Three-index conditions on a few orbitals: 1,2-dioxetanone (C₂H₂O₃), (8e, 7o)

The model geometry is Cs, with these bond lengths in Å: C1–O1 1.18; C1–C2 1.51; C1–O3 1.37; C2–O2 1.44; O2–O3 1.42; C2–H1, C2–H2 1.09. Angles: O2–C2–C1 86°, O1–C1–C2 140°, H1–C2–C1 116°. Dihedrals: H1–C2–C1–O3 113°, O2–C2–C1–O3 0°, O1–C1–C2–O2 180°. H is the Coulomb Hamiltonian of 8 electrons in the 7 natural orbitals of a ¹A′ CASSCF/cc-pVDZ solution, with 15 inner orbitals (13 a′, 2 a″) kept full. This finite model is defined by its integrals in double precision, and its lower bounds say nothing about the continuum.

Orbitals (Cs labels; main atomic weights):
1 (a″): mixed; O3 2p 86%, C1 2p 12%
2 (a′): σ(C1–O1); O1 2p 54%, C1 2p 17%
3 (a′): σ(C1–O3); O3 2p 56%, C1 2p 26%
4 (a″): π(C1–O1); O1 2p 69%, C1 2p 26%
5 (a″): π*(C1–O1, C1–O3); C1 2p 58%, O1 2p 29%
6 (a′): σ*(C1–O1, C1–O3); C1 2s 35%, C1 2p 20%, O3 2p 18%
7 (a′): σ*(C1–O1); C1 2p 44%, O1 2p 17%, non-valence 15%

The determinant Φ with occupations |2222000⟩ lies at −301.3767 hartree. E is H's lowest singlet eigenvalue, in millihartree (mEh) from there, and −E will be called the correlation energy. On which orbitals must T1 and T2′ be imposed to mend the DQG lower bound?

Energy bounds are rounded outwards (lower ones down, upper ones up). The gaps and percentages that follow come from the printed numbers.

⟨H⟩ is linear in the one- and two-electron density matrices (the moments), so its minimum under conditions that every state obeys is a lower bound, here certified in interval arithmetic. The minimizing moments are called the optimum. With annihilators a, occupations n = a†a and their total N, ⟨B†B⟩ ≥ 0 for any linear combination B of monomials aa (D), a†a† (Q) or a†a (G). For aaa (T1) or a†aa (T2), the three-electron terms cancel in ⟨B†B + BB†⟩ ≥ 0. T2′ is ⟨B†B + CC†⟩ ≥ 0, where C is of type a†aa and B adds single annihilators to it. The moments are spin-invariant, and obey the sum rules ⟨X(N − 8)⟩ = ⟨XS_z⟩ = 0 for X = 1 or a†a.

Full CI (254 ¹A′ functions) gives a state Ψ with the leading weights |2222000⟩ 0.951, |2220200⟩ 0.018, |2121101⟩ 0.0045, |1212110⟩ 0.0043, |2202020⟩ 0.0042, |2121110⟩ 0.0034 and occupations 1.991, 1.982, 1.976, 1.952, 0.056, 0.027, 0.016. Ψ proves E ≤ −98.476 and is numerically exact, so a lower bound's gap to that is its own slack. DQG gives E ≥ −103.63 in 0.2 s, a gap of 5.154 mEh, or 5.2% of the correlation energy.

Restricted to k orbitals, T1 and T2′ are matrices with one row for each operator, or k(2k² − k + 1) spin-adapted rows. The DQG optimum, with (uncertified) occupations 1.988, 1.980, 1.974, 1.948, 0.062, 0.029, 0.017, violates them by over 10⁻⁵ on 0 of the 21 pairs, 13 of the 35 triples and 31 of the 35 quadruples of orbitals. An eigenvalue is the least value of a condition's mean square over B with coefficients of norm 1. Each line below adds the conditions on one of the most violated sets to DQG, or on all sets of a size at once, as separate matrices.
orbitals | rows | lowest eigenvalue | E ≥ | DQG gap closed
{4,6,7} | 48 | −0.0021 | −103.56 | 1.4%
{3,6,7} | 48 | −0.0012 | −103.50 | 2.5%
{1,4,5} | 48 | −0.00093 | −103.53 | 1.9%
{3,4,6,7} | 116 | −0.0029 | −103.37 | 5.0%
{2,3,6,7} | 116 | −0.0025 | −102.95 | 13%
{1,4,6,7} | 116 | −0.0024 | −103.54 | 1.7%
{4,5,6,7} | 116 | −0.0023 | −103.55 | 1.6%
all pairs | 294 | – | −103.63 | 0%
all triples | 1680 | – | −103.39 | 4.7%
all quadruples | 4060 | – | −102.73 | 17%

Now grow the best of those quadruples, 2 [σ(C1–O1)], 3 [σ(C1–O3)], 6 [σ*(C1–O1, C1–O3)] and 7 [σ*(C1–O1)], by adding each time the orbital that exposes the lowest eigenvalue. The DQG optimum violates T1 on the set. For B = a₇↑a₆↑a₃↑ (braces are anticommutators), {B†, B} = n₃↑n₆↑n₇↑ + (1−n₃↑)(1−n₆↑)(1−n₇↑) = 1 − n₃↑ − n₆↑ − n₇↑ + n₃↑n₆↑ + n₃↑n₇↑ + n₆↑n₇↑ has the mean 0.0001 in Ψ, but −0.0003 in that optimum.
The DQG optimum violates T2′ on the set. Take B₁ = a†₆↓a₇↑a₃↑ and B₂ = a†₆↓a₆↑a₃↑.
rounded mean of | Ψ | DQG
{B₁†, B₁} = n₃↑(1−n₆↓)n₇↑ + (1−n₃↑)n₆↓(1−n₇↑) = n₆↓ − n₃↑n₆↓ + n₃↑n₇↑ − n₆↓n₇↑ | 0.0084 | 0.0067
{B₂†, B₂} = n₃↑n₆↑(1−n₆↓) + (1−n₃↑)(1−n₆↑)n₆↓ | 0.0044 | 0.0026
{B₁†, B₂} = [n₃↑(1−n₆↓) − (1−n₃↑)n₆↓]a†₇↑a₆↑ = (n₃↑ − n₆↓)a†₇↑a₆↑ | 0.0052 | 0.0048
In the last column the cross term's size exceeds the Cauchy–Schwarz limit √(0.0067×0.0026) = 0.0042. For B = B₁ − 2B₂, ⟨B†B + BB†⟩ = 0.0067 + 4×0.0026 − 4×0.0048 = −0.0021, against 0.0052 in Ψ. With 116 rows on {2,3,6,7} (0.2 s), E ≥ −102.95: 13% of the DQG gap is closed.

Adding orbital 1, 4 or 5 would expose an eigenvalue of −0.0012, −0.0035 or −0.0014, so 4 [π(C1–O1)] is next. The previous optimum violates T1 on the enlarged set. Take B₁ = a₆↑a₄↑a₂↑, B₂ = a₇↑a₄↑a₃↑ and B₃ = a₇↑a₄↑a₂↑.
rounded mean of | Ψ | optimum
{B₁†, B₁} = n₂↑n₄↑n₆↑ + (1−n₂↑)(1−n₄↑)(1−n₆↑) = 1 − n₂↑ − n₄↑ − n₆↑ + n₂↑n₄↑ + n₂↑n₆↑ + n₄↑n₆↑ | 0.0092 | 0.0086
{B₂†, B₂} = n₃↑n₄↑n₇↑ + (1−n₃↑)(1−n₄↑)(1−n₇↑) | 0.0038 | 0.0046
{B₃†, B₃} = n₂↑n₄↑n₇↑ + (1−n₂↑)(1−n₄↑)(1−n₇↑) | 0.0037 | 0.0039
{B₁†, B₂} = [n₄↑ + (1−n₄↑)]a†₂↑a†₆↑a₇↑a₃↑ = a†₂↑a†₆↑a₇↑a₃↑ | 0.0020 | 0.0019
{B₁†, B₃} = [n₂↑n₄↑ − (1−n₂↑)(1−n₄↑)]a†₆↑a₇↑ = −(1 − n₂↑ − n₄↑)a†₆↑a₇↑ | −0.0043 | −0.0051
{B₂†, B₃} = [n₄↑n₇↑ − (1−n₄↑)(1−n₇↑)]a†₃↑a₂↑ = −(1 − n₄↑ − n₇↑)a†₃↑a₂↑ | 0.0011 | 0.0022
For B = B₁ − B₂ + 2B₃, the last column gives ⟨B†B + BB†⟩ = 0.0086 + 0.0046 + 4×0.0039 − 2×0.0019 − 4×0.0051 − 4×0.0022 = −0.0042, against 0.0022 in Ψ.
The previous optimum violates T2′ on the enlarged set. Take B₁ = a†₄↑a₇↑a₃↑, B₂ = a†₄↑a₆↑a₂↑ and B₃ = a†₄↑a₆↑a₃↑.
rounded mean of | Ψ | optimum
{B₁†, B₁} = n₃↑(1−n₄↑)n₇↑ + (1−n₃↑)n₄↑(1−n₇↑) = n₄↑ − n₃↑n₄↑ + n₃↑n₇↑ − n₄↑n₇↑ | 0.00926 | 0.00865
{B₂†, B₂} = n₂↑(1−n₄↑)n₆↑ + (1−n₂↑)n₄↑(1−n₆↑) | 0.00466 | 0.00517
{B₃†, B₃} = n₃↑(1−n₄↑)n₆↑ + (1−n₃↑)n₄↑(1−n₆↑) | 0.00406 | 0.00391
{B₁†, B₂} = [(1−n₄↑) + n₄↑]a†₃↑a†₇↑a₆↑a₂↑ = a†₃↑a†₇↑a₆↑a₂↑ | 0.00203 | 0.00193
{B₁†, B₃} = [n₃↑(1−n₄↑) − (1−n₃↑)n₄↑]a†₇↑a₆↑ = (n₃↑ − n₄↑)a†₇↑a₆↑ | 0.00446 | 0.00506
{B₂†, B₃} = [(1−n₄↑)n₆↑ − n₄↑(1−n₆↑)]a†₂↑a₃↑ = −(n₄↑ − n₆↑)a†₂↑a₃↑ | −0.00113 | −0.00195
For B = B₁ − B₂ − 2B₃, the last column gives ⟨B†B + BB†⟩ = 0.00865 + 0.00517 + 4×0.00391 − 2×0.00193 − 4×0.00506 − 4×0.00195 = −0.00244, against 0.00374 in Ψ. With 230 rows on {2,3,4,6,7} (0.3 s), E ≥ −102.43: 23% of the DQG gap is closed.

Adding orbital 1 or 5 would expose an eigenvalue of −0.00098 or −0.0034, so 5 [π*(C1–O1, C1–O3)] is next. The previous optimum violates T1 on the enlarged set. For B = a₇↑a₅↑a₄↑, {B†, B} = n₄↑n₅↑n₇↑ + (1−n₄↑)(1−n₅↑)(1−n₇↑) = 1 − n₄↑ − n₅↑ − n₇↑ + n₄↑n₅↑ + n₄↑n₇↑ + n₅↑n₇↑ has the mean 0.0006 in Ψ, but −0.0003 in that optimum.
The previous optimum violates T2′ on the enlarged set. Take B₁ = a†₄↓a₇↑a₄↑ and B₂ = a†₂↓a₅↑a₄↑.
rounded mean of | Ψ | optimum
{B₁†, B₁} = n₄↑(1−n₄↓)n₇↑ + (1−n₄↑)n₄↓(1−n₇↑) = n₄↓ − n₄↑n₄↓ + n₄↑n₇↑ − n₄↓n₇↑ | 0.0060 | 0.0057
{B₂†, B₂} = (1−n₂↓)n₄↑n₅↑ + n₂↓(1−n₄↑)(1−n₅↑) | 0.0007 | 0.0001
{B₁†, B₂} = −[n₄↑ + (1−n₄↑)]a†₂↓a†₇↑a₅↑a₄↓ = −a†₂↓a†₇↑a₅↑a₄↓ | 0.0010 | 0.0017
In the last column the cross term's size exceeds the Cauchy–Schwarz limit √(0.0057×0.0001) = 0.0008. For B = B₁ − 3B₂, ⟨B†B + BB†⟩ = 0.0057 + 9×0.0001 − 6×0.0017 = −0.0036, against 0.0063 in Ψ. With 402 rows on {2,3,4,5,6,7} (0.8 s), E ≥ −100.87: 54% of the DQG gap is closed.

Orbital 1 [mixed] comes last. With 644 rows on {1,2,3,4,5,6,7} (2.4 s), E ≥ −98.733: 95% of the DQG gap is closed, and 0.257 mEh (0.26% of the correlation energy) is left.

Leaving one orbital out loses part of the full gain, from DQG to T1 and T2′ on all orbitals:
orbital | occupation in Ψ | E ≥ | share of the full gain lost
1 [mixed] | 1.991 | −100.87 | 44%
2 [σ(C1–O1)] | 1.982 | −102.35 | 74%
3 [σ(C1–O3)] | 1.976 | −102.66 | 80%
4 [π(C1–O1)] | 1.952 | −101.57 | 58%
5 [π*(C1–O1, C1–O3)] | 0.056 | −101.67 | 60%
6 [σ*(C1–O1, C1–O3)] | 0.027 | −102.92 | 86%
7 [σ*(C1–O1)] | 0.016 | −102.54 | 78%

So 6 of the 7 orbitals, with 62% of the rows, bring 56% of what all 7 gain.